Testing a 2-RDM bound against second-order perturbation theory: 6 electrons in 6 orbitals of cycloheptatriene with its C6–H13 bond stretched to 1.95 Å

Cycloheptatriene (C₇H₈, SMILES C1=CC=CC=CC1, with its heavy atoms numbered from the left), with its C6–H13 bond stretched from 1.08 to 1.95 Å. Bond lengths in Å: C5–C6 1.34; C6–C7 1.50. We keep 6 electrons in 6 localized RHF/6-31G orbitals, and freeze the other 44. Filled in the mean field: 1 = σ(C6–C7), 2 = σ(C6–H13), 3 = π(C5–C6). Empty: 4 = σ*(C6–H13), 5 = π*(C5–C6), 6 = σ*(C6–C7).

H = Σ h_pq E_pq + ½ Σ (pq|rs)(E_pq E_rs − δ_qr E_ps), where E_pq = a_p†a_q + b_p†b_q, and a and b annihilate up and down electrons. Our bounds are for this finite model, defined by these rounded integrals, with h_pq = h_qp, (pq|rs) = (qp|rs) = (rs|pq) and all others zero. Repulsion integrals under 10 were replaced by their mean field. All energies are in millihartree.
h11 = −2818, h22 = −2103, h33 = −2110, h44 = −1992, h55 = −1879, h66 = −1800, h12 = −75, h14 = −19, h16 = −275, h23 = −7, h24 = −413, h26 = −52, h35 = 334, h45 = −2, h46 = −21, h56 = 13
(11|11) = 693, (11|22) = 330, (11|33) = 362, (11|44) = 380, (11|55) = 397, (11|66) = 634, (22|22) = 477, (22|33) = 292, (22|44) = 480, (22|55) = 311, (22|66) = 321, (33|33) = 439, (33|44) = 329, (33|55) = 452, (33|66) = 353, (44|44) = 524, (44|55) = 356, (44|66) = 374, (55|55) = 487, (55|66) = 388, (66|66) = 631
(12|12) = 17, (13|13) = 20, (14|14) = 23, (15|15) = 26, (16|16) = 150, (23|23) = 10, (24|24) = 163, (25|25) = 14, (26|26) = 15, (34|34) = 10, (35|35) = 132, (36|36) = 12, (45|45) = 16, (46|46) = 22, (56|56) = 21
(11|14) = −21, (11|16) = 22, (11|24) = 122, (11|26) = 37, (11|35) = −112, (22|12) = 25, (22|14) = 27, (22|16) = 62, (22|35) = −71, (33|16) = 71, (33|24) = 94, (33|46) = −25, (44|12) = 22, (44|14) = 21, (44|16) = 87, (44|24) = 20, (44|26) = −10, (44|35) = −88, (55|12) = 10, (55|16) = 86, (55|24) = 109, (55|46) = −23, (66|12) = −10, (66|14) = −20, (66|24) = 119, (66|26) = 32, (66|35) = −104, (66|46) = −11
(12|14) = 18, (12|16) = 22, (12|24) = 13, (12|35) = −11, (12|46) = 11, (13|15) = −22, (13|36) = 14, (13|56) = −18, (14|46) = 17, (15|25) = 11, (15|36) = −16, (15|56) = 22, (16|24) = 44, (16|26) = −13, (16|35) = −40, (16|46) = −14, (23|25) = −11, (23|45) = −11, (24|26) = 12, (24|35) = −42, (24|46) = −17, (25|34) = −10, (25|45) = 14, (26|46) = 13, (34|45) = −12, (36|56) = −15

To see why a bound on the energy E of the lowest singlet is loose, we weaken the correlation. Let F = Σ ε_p n_p, where ε is the diagonal of the Fock matrix, and replace H by F + λ(H − F). Does the bound get the energy right to second order in λ, and which conditions make it do so? The variational 2-RDM (two-electron reduced density matrix) lower bound, or bootstrap, is a semidefinite program. Its unknowns are the one- and two-body moments (expectation values), and it minimizes ⟨H⟩ under conditions that the true state meets. The moments that it finds, the minimizer, need not be those of any state. They can be taken real, and averaged over spin rotations. We start with the sum rules ⟨N⟩ = 6, ⟨E_pq N⟩ = 6⟨E_pq⟩ and ⟨S²⟩ = 0, and with ⟨O†O⟩ ≥ 0 for every O that removes two electrons (the P condition), adds two (Q) or moves one (G). At each step we try further conditions, shortlist them by their results, and from that list keep the cheapest that gains at least three quarters as much as the best, as λ → 0 when we aim at weak coupling and otherwise at λ = 1.

For orbital 1, say, α1 = a1†a1, β1 = b1†b1, α1′ = 1 − α1, n1 = E11, m1 = 2 − n1, S1 is its spin, and z1, s1 and d1 project on zero, single and double occupation. A configuration lists the number of electrons in each orbital. The upper bound comes from a trial state, here the lowest singlet eigenvector, at −8698.700. Its main configurations, with their weights rounded down, are 222000 89.7%, 202200 5.6%, 220020 2.7%, 022002 0.52%, 211110 0.48%, 200220 0.19%. Numbers are computed in floating point unless they are called proved. Proved bounds are rounded outwards. Unproved energies and gains can be off by 1 in their last digit, as we round them so that they add up. Working uses the printed numbers, an expectation value given without working uses the unrounded moments, and a 0 may be a small number rounded.

The ε_p = h_pp + Σ_i [2(pp|ii) − (pi|pi)], summed over filled i, are −778, −409, −393, 190, 269 and 639. The mean-field determinant has ⟨H⟩ = −8611.
Second-order perturbation theory lowers the energy by λ² times the sum over excitations of a squared matrix element divided by the rise in F. That is 163²/1198 ≈ 22.18 for 22→44, 132²/1324 ≈ 13.16 for 33→55, 150²/2834 ≈ 7.94 for 11→66, 4(42² − (−42)·(−10) + 10²)/1261 ≈ 4.58 for 23→45, 4·44²/2016 ≈ 3.84 for 12→46, 4(16² − (−16)·(−40) + 40²)/2079 ≈ 2.34 for 13→56, 26²/2094 ≈ 0.32 for 11→55, 23²/1936 ≈ 0.27 for 11→44 and 0.87 for the rest, which add up to 55.50.

At λ = 1, ½ and ¼, the lowest singlet's energy less the determinant's, divided by λ², is −87.700, −67.226 and −60.668. The gaps that P, Q and G leave, divided by λ², are 5.837, 3.959 and 3.290. Their limit as λ → 0 comes from another semidefinite program, for the first- and second-order changes in the moments, and is 2.812. It isn't zero, so P, Q and G get even the second-order energy wrong.

Step 1. We aim at weak coupling, and look at λ = ¼, with the lowest eigenvector there as the trial state. We show a few of the moments, rounded, in units of 10⁻⁵. We mostly pick ones that differ a lot from the trial state's, or that a test below depends on.
moment | meaning | trial state | minimizer
d5 | π*(C5–C6) doubly occupied | 80 | 95
m1m2 | holes in σ(C6–C7) times holes in σ(C6–H13) | 13 | 61
n4n5 | electrons in σ*(C6–H13) times electrons in π*(C5–C6) | 23 | 78
S2·S5 | spin correlation of σ(C6–H13) and π*(C5–C6) | 5 | 11
S4·S5 | spin correlation of σ*(C6–H13) and π*(C5–C6) | −7 | −9
E53² | a pair from π(C5–C6) to π*(C5–C6) | −5571 | −5829
E61² | a pair from σ(C6–C7) to σ*(C6–C7) | −2855 | −3056
Against the trial state, the minimizer changes the terms of H that move no electrons by +0.211. Among the others, it saves most on moving a pair from π(C5–C6) to π*(C5–C6) (−0.085), then a pair from σ(C6–C7) to σ*(C6–C7) (−0.075), then two electrons from σ(C6–C7) and σ(C6–H13) to π*(C5–C6) (−0.051).
With K = n4 + n5 + n6 electrons excited, ⟨K(K − 1)⟩/⟨K⟩ would be 1 for double excitations alone. It is 1.00 in the trial state and 1.41 in the minimizer, whose excitations come in larger bunches.

To leading order, a double excitation's probability is the square of its amplitude, the moment that moves two electrons from given filled to given empty spin orbitals. So the sum of those squares, divided by half the number of excited electrons, should be at most 1 to that order. It is 0.998 in the trial state and 1.083 in the minimizer, which gets more amplitude than it pays for in excited electrons.

To find the numbered tests, we scan thousands of simple inequalities at the minimizer, and pick a few that it breaks, favouring short ones with a large estimated gain.

(1) W = 2 S3·S5 − S2·S5 vanishes unless π*(C5–C6) has an unpaired electron. If only orbital 3 has one too, W ≥ −3/2, and if only 2 has, W ≥ −¼. If both have, W is ¼ in the quartet and −¼ ± ½√7 in the doublets. So, rounding down, W ≥ −(13/8) s5.
⟨(13/8) s5 + 2 S3·S5 − S2·S5⟩ = (13/8)(14) + 2(−14) − 11 = −16.25, which is impossible. The trial state gives 6.3.

(2) The spin of π*(C5–C6) can't pair fully with π(C5–C6), σ*(C6–H13) and σ*(C6–C7) at once. They have spin j ≤ 3/2, and its product with a spin ½ is at least −(j + 1)/2. So S5·(S3 + S4 + S6) ≥ −(5/4) s5.
⟨(5/4) s5 + S3·S5 + S4·S5 + S5·S6⟩ = (5/4)(14) + (−14) + (−9) + (−5) = −10.5, which is impossible. The trial state gives 8.7.

Erdahl's T1 condition is ⟨O†O + OO†⟩ ≥ 0 for any sum O of products of three annihilators. The three-body terms cancel. T2 is like T1, but for products of a creator followed by two annihilators. T2′ extends T2 by letting each of its two squares add its own single annihilators, on any of the same orbitals, to O. Three sets in braces give the orbitals for each of O's three factors. Doublet or quartet limits O to that spin. We can ask that a few orbitals have a positive reduced density matrix, with only the electron numbers and spins that the other orbitals can complete. Its higher moments are new unknowns, shared with any other condition on those orbitals.
A condition's cost is its number of Lagrange multipliers: one for an equation or inequality, and r(r + 1)/2 for each spin block with r rows, which makes 2034 for P, Q and G.
Several candidates are chosen in advance, with each factor on all the filled or all the empty orbitals. They include two blocks of T2′ that we already expect, together, to get the second order right. To search for good orbitals for another condition, we estimate the gains of many choices at the λ that we look at, solve with up to three of the most promising, and list the best at that λ. Other candidates may just take the orbitals of a numbered test. In all we solve with 18 conditions, and list 13.
condition | cost | gap/λ² at 1 | at ½ | at ¼ | as λ → 0
(1) for every choice of orbitals | 120 | 5.820 | 3.736 | 3.052 | 2.572
T2 on {1,2,3}†{4,5,6}{4,5,6} | 423 | 5.837 | 3.959 | 3.290 | 2.812
T2′ on {1,2,3}†{4,5,6}{4,5,6} | 825 | 3.556 | 1.206 | 0.644 | 0.358
T2′ on {4,5,6}†{1,2,3}{1,2,3} | 825 | 3.672 | 1.413 | 0.801 | 0.370
density matrix of {3,4,5,6} | 860 | 5.458 | 3.366 | 2.692 | 2.262
density matrix of {1,2,4,6} | 860 | 4.158 | 2.344 | 1.792 | 1.424
T2′ on {1,4,5,6}†{5}{1,2,3,6} | 1126 | 4.162 | 2.431 | 2.019 | 1.823
doublet T1 on {2,3,6}{2,4,5}{1,3,4,5,6} | 1431 | 3.111 | 1.575 | 1.217 | 1.041
T2′ on {2,3,4,5,6}†{2,3}{4,5} | 1485 | 4.199 | 2.491 | 2.012 | 1.713
T2′ on {1,2,3}†{4,5,6}{4,5,6} plus T2′ on {4,5,6}†{1,2,3}{1,2,3} | 1650 | 3.170 | 1.022 | 0.428 | 0.000
T2 on {1,2,3}†{1,2,3}{4,5,6} | 1863 | 3.002 | 1.261 | 0.869 | 0.701
T2 on {4,5,6}†{1,2,3}{4,5,6} | 1863 | 3.338 | 1.592 | 1.128 | 0.884
doublet T1 | 2485 | 1.225 | 0.431 | 0.299 | 0.268
The cheapest that gets the second order right, to these digits, is T2′ on {1,2,3}†{4,5,6}{4,5,6} plus T2′ on {4,5,6}†{1,2,3}{1,2,3}. We keep T2′ on {1,2,3}†{4,5,6}{4,5,6}.

Step 2. We aim at weak coupling, and look at λ = ¼, with the lowest eigenvector there as the trial state.
moment | meaning | trial state | minimizer
m1m3 | holes in σ(C6–C7) times holes in π(C5–C6) | 8 | 84
m1n5 | holes in σ(C6–C7) times electrons in π*(C5–C6) | 13 | 85
n4n5 | electrons in σ*(C6–H13) times electrons in π*(C5–C6) | 23 | 104
S1·S5 | spin correlation of σ(C6–C7) and π*(C5–C6) | 2 | 10
E61² | a pair from σ(C6–C7) to σ*(C6–C7) | −2855 | −2887
⟨K(K − 1)⟩/⟨K⟩ is 1.58, against 1.00 in the trial state.

The ratio of squared amplitudes to excited pairs is now 0.999.

(3) An odd number of electrons in σ(C6–C7), π*(C5–C6) and σ*(C6–C7) leaves a net spin. With Y = m1 − n5 − n6 + 1 and T = S1 − S5 + S6, Y + 2Tz is odd, so its square is at least 1, and averaging over rotations gives 3Y² + 4T² ≥ 3.
⟨Y²⟩ = ⟨1 + 3 m1 − n5 − n6 + 2 z1 + 2 d5 + 2 d6 − 2 m1n5 − 2 m1n6 + 2 n5n6⟩ = 100000 + 3(67) − 188 − 62 + 2(23) + 2(81) + 2(23) − 2(85) − 2(106) + 2(58) = 99939
⟨T²⟩ = ⟨¾ s1 + ¾ s5 + ¾ s6 − 2 S1·S5 + 2 S1·S6 − 2 S5·S6⟩ = ¾(21) + ¾(25) + ¾(16) − 2(10) + 2(−13) − 2(−6) = 12.5
⟨3Y² + 4T² − 3⟩ = 3(99939) + 4(12.5) − 300000 = −133, which is impossible. The trial state gives 47.

(4) The spin of π*(C5–C6) can couple to σ(C6–C7) only while that holds one electron, and S1·S5 is −¾ in a singlet and ¼ in a triplet. So S1·S5 ≤ ¼ s1.
⟨¼ s1 − S1·S5⟩ = ¼(21) − 10 = −4.75, which is impossible. The trial state gives 3.2.

Braces limit O to some orbitals.
We solve with 12 conditions, and list 8.
condition | cost | gap/λ² at 1 | at ½ | at ¼ | as λ → 0
(4) for every choice of orbitals | 30 | 3.527 | 1.198 | 0.640 | 0.358
density matrix of {1,5,6} | 105 | 3.473 | 1.177 | 0.623 | 0.303
T1 on {1,2,3}{4,5,6}{4,5,6} | 423 | 2.709 | 0.837 | 0.408 | 0.240
T2′ on {4,5,6}†{1,2,3}{1,2,3} | 825 | 3.170 | 1.022 | 0.428 | 0.000
quartet T2 on {1,2,3,4,5} | 1275 | 2.635 | 0.873 | 0.463 | 0.274
quartet T2 on {1,2,4,5}†{1,3,4,5,6}{2,3,4,5,6} | 1830 | 2.266 | 0.686 | 0.369 | 0.251
T2 on {1,2,3}†{1,2,3}{4,5,6} | 1863 | 2.682 | 0.852 | 0.444 | 0.293
T2′ on {2,3,4,5,6}†{3,5}{2,3,4} | 2470 | 2.781 | 0.988 | 0.531 | 0.308
The cheapest that gets the second order right, to these digits, is T2′ on {4,5,6}†{1,2,3}{1,2,3}. We keep T2′ on {4,5,6}†{1,2,3}{1,2,3}.

Step 3. We aim at full strength, and look at λ = 1. The unit is now 10⁻⁴.
moment | meaning | trial state | minimizer
m2n4 | holes in σ(C6–H13) times electrons in σ*(C6–H13) | 2439 | 2568
m3n4 | holes in π(C5–C6) times electrons in σ*(C6–H13) | 136 | 376
n4n5 | electrons in σ*(C6–H13) times electrons in π*(C5–C6) | 134 | 327
S4·S5 | spin correlation of σ*(C6–H13) and π*(C5–C6) | −36 | −7
E42E53 | electrons from σ(C6–H13) to σ*(C6–H13) and from π(C5–C6) to π*(C5–C6) | 849 | 1005
Against the trial state, the minimizer changes the terms of H that move no electrons by +6.05. Among the others, it saves most on moving two electrons from σ(C6–H13) and π(C5–C6) to σ*(C6–H13) and π*(C5–C6) (−1.34), then a pair from σ(C6–H13) to σ*(C6–H13) (−1.06), then an electron from π(C5–C6) to π*(C5–C6) (−1.06).
⟨K(K − 1)⟩/⟨K⟩ is 1.47, against 1.11 in the trial state.

(5) This tests the amplitude for moving two electrons from π(C5–C6) and σ*(C6–H13) to σ(C6–H13) and π*(C5–C6) with the T1 operators u = a3b4a5, v = a3a4b5 and w = a2a5b5, writing (u,v) for ⟨u†v + vu†⟩.
(u,u) = ⟨α3β4α5 + α3′β4′α5′⟩ = ⟨½ m3 − ¼ m3n4 − ¼ m3n5 + ¼ n4n5 − ⅓ S3·S4 + ⅓ S3·S5 − ⅓ S4·S5⟩ = ½(712) − ¼(376) − ¼(1369) + ¼(327) − ⅓(7) + ⅓(−20) − ⅓(−7) ≈ −5.2, which is already impossible
(v,v) = ⟨α3α4β5 + α3′α4′β5′⟩ = ⟨½ m3 − ¼ m3n4 − ¼ m3n5 + ¼ n4n5 + ⅓ S3·S4 − ⅓ S3·S5 − ⅓ S4·S5⟩ = ½(712) − ¼(376) − ¼(1369) + ¼(327) + ⅓(7) − ⅓(−20) − ⅓(−7) ≈ 12.8
(w,w) = ⟨α2α5β5 + α2′α5′β5′⟩ = ⟨½ m2 + d5 − ½ m2n5⟩ = ½(1319) + 333 − ½(276) = 854.5
(u,v) = ⟨−a4†b5†b4a5⟩ = ⟨⅔ S4·S5⟩ = ⅔(−7) ≈ −4.7
(u,w) = ⟨−a2†b5†b4a3⟩ = ⟨−⅓ E23E54 − ⅙ E53E24⟩ = −⅓(676) − ⅙(−433) ≈ −153
(v,w) = ⟨a2†a5†a4a3⟩ = ⟨⅙ E23E54 − ⅙ E53E24⟩ = ⅙(676) − ⅙(−433) ≈ 185
For O = 3u − 2v + w, (O,O) = 9(−5.2) + 4(12.8) + 854.5 − 12(−4.7) + 6(−153) − 4(185) ≈ −743, which is impossible. The trial state gives 101.

(6) This tests the amplitude for moving two electrons from π(C5–C6) and σ*(C6–H13) to σ(C6–H13) and π*(C5–C6) with the T2 operators u = E54a2, v = E32a2 and w = E45a2.
(u,u) = ⟨n4 − ½ m2n4 + ½ m2n5 − ½ n4n5 − 2 S4·S5⟩ = 1312 − ½(2568) + ½(276) − ½(327) − 2(−7) = 16.5
(v,v) = ⟨½ m3 + z2 − ½ m2m3⟩ = ½(712) + 626 − ½(310) = 827
(w,w) = ⟨n5 + ½ m2n4 − ½ m2n5 − ½ n4n5 − 2 S4·S5⟩ = 719 + ½(2568) − ½(276) − ½(327) − 2(−7) = 1715.5
(u,v) = ⟨½ E23E54⟩ = ½(676) = 338
(u,w) = ⟨E54²⟩ = 109
(v,w) = ⟨½ E32E54⟩ = ½(18) = 9
For O = 10u − 4v − w, (O,O) = 100(16.5) + 16(827) + 1715.5 − 80(338) − 20(109) + 8(9) = −12550.5, which is impossible. The trial state gives 2814.

condition | cost | gap/λ² at 1 | at ½ | at ¼ | as λ → 0
quartet T1 | 210 | 3.109 | 0.985 | 0.411 | 0.000
T1 on {1,2,3}{1,2,3}{4,5,6} | 423 | 2.436 | 0.668 | 0.252 | 0.000
T1 on {1,2,3}{4,5,6}{4,5,6} | 423 | 2.583 | 0.745 | 0.293 | 0.000
density matrix of {2,3,4,5} | 860 | 2.555 | 0.820 | 0.336 | 0.000
T2 on {4,5,6}†{1,2,3}{4,5,6} | 1863 | 2.452 | 0.723 | 0.287 | 0.000
all of T1 | 2695 | 1.000 | 0.258 | 0.097 | 0.000
We keep all of T1.

Step 4. We aim at full strength, and look at λ = 1.
moment | meaning | trial state | minimizer
m2m3 | holes in σ(C6–H13) times holes in π(C5–C6) | 134 | 86
m3n4 | holes in π(C5–C6) times electrons in σ*(C6–H13) | 136 | 92
n4n5 | electrons in σ*(C6–H13) times electrons in π*(C5–C6) | 134 | 90
E42² | a pair from σ(C6–H13) to σ*(C6–H13) | −4677 | −4702
E42E53 | electrons from σ(C6–H13) to σ*(C6–H13) and from π(C5–C6) to π*(C5–C6) | 849 | 957
Against the trial state, the minimizer changes the terms of H that move no electrons by +1.78. Among the others, it saves most on moving two electrons from σ(C6–H13) and π(C5–C6) to σ*(C6–H13) and π*(C5–C6) (−0.83), then a pair from σ(C6–H13) to σ*(C6–H13) (−0.41), then two electrons from σ(C6–C7) and π(C5–C6) to π*(C5–C6) and σ*(C6–C7) (−0.41).

condition | cost | gap/λ² at 1 | at ½ | at ¼ | as λ → 0
quartet T1 | 210 | 1.000 | 0.258 | 0.097 | 0.000
T1 on {1,2,3}{4,5,6}{4,5,6} | 423 | 1.000 | 0.258 | 0.097 | 0.000
density matrices of {1,2,3,6} and {1,2,4,6} | 1720 | 0.765 | 0.197 | 0.064 | 0.000
T2 on {4,5,6}†{1,2,3}{4,5,6} | 1863 | 0.956 | 0.256 | 0.090 | 0.000
We keep the density matrices of {1,2,3,6} and {1,2,4,6}.

At λ = 1 the gap is now 0.765, and the error in the second-order energy has gone from 2.812 to 0.000. Leaving out each addition in turn would lose 0.041, 0.017, 1.279 and 0.235 at λ = 1. For comparison, P, Q and G would leave 1.221 with all of T1 at a cost of 2695, or 0.178 with all of T2′ at a cost of 30201.

For the conditions that we kept, the Lagrange multipliers write H as a constant plus terms with nonnegative expectation values (a sum-of-squares certificate, too long to print). Rounding them and the trial state, checking in exact arithmetic and rounding the result outwards proves −8699.466 ≤ E ≤ −8698.699.
Evaluating the certificate in the trial state shows where the remaining gap is, rounded so as to add up: 0.039 in P, 0.019 in Q, 0.361 in G, 0.037 in T2′ on {1,2,3}†{4,5,6}{4,5,6}, 0.046 in T2′ on {4,5,6}†{1,2,3}{1,2,3}, 0.147 in all of T1 and 0.116 in the density matrices of {1,2,3,6} and {1,2,4,6}.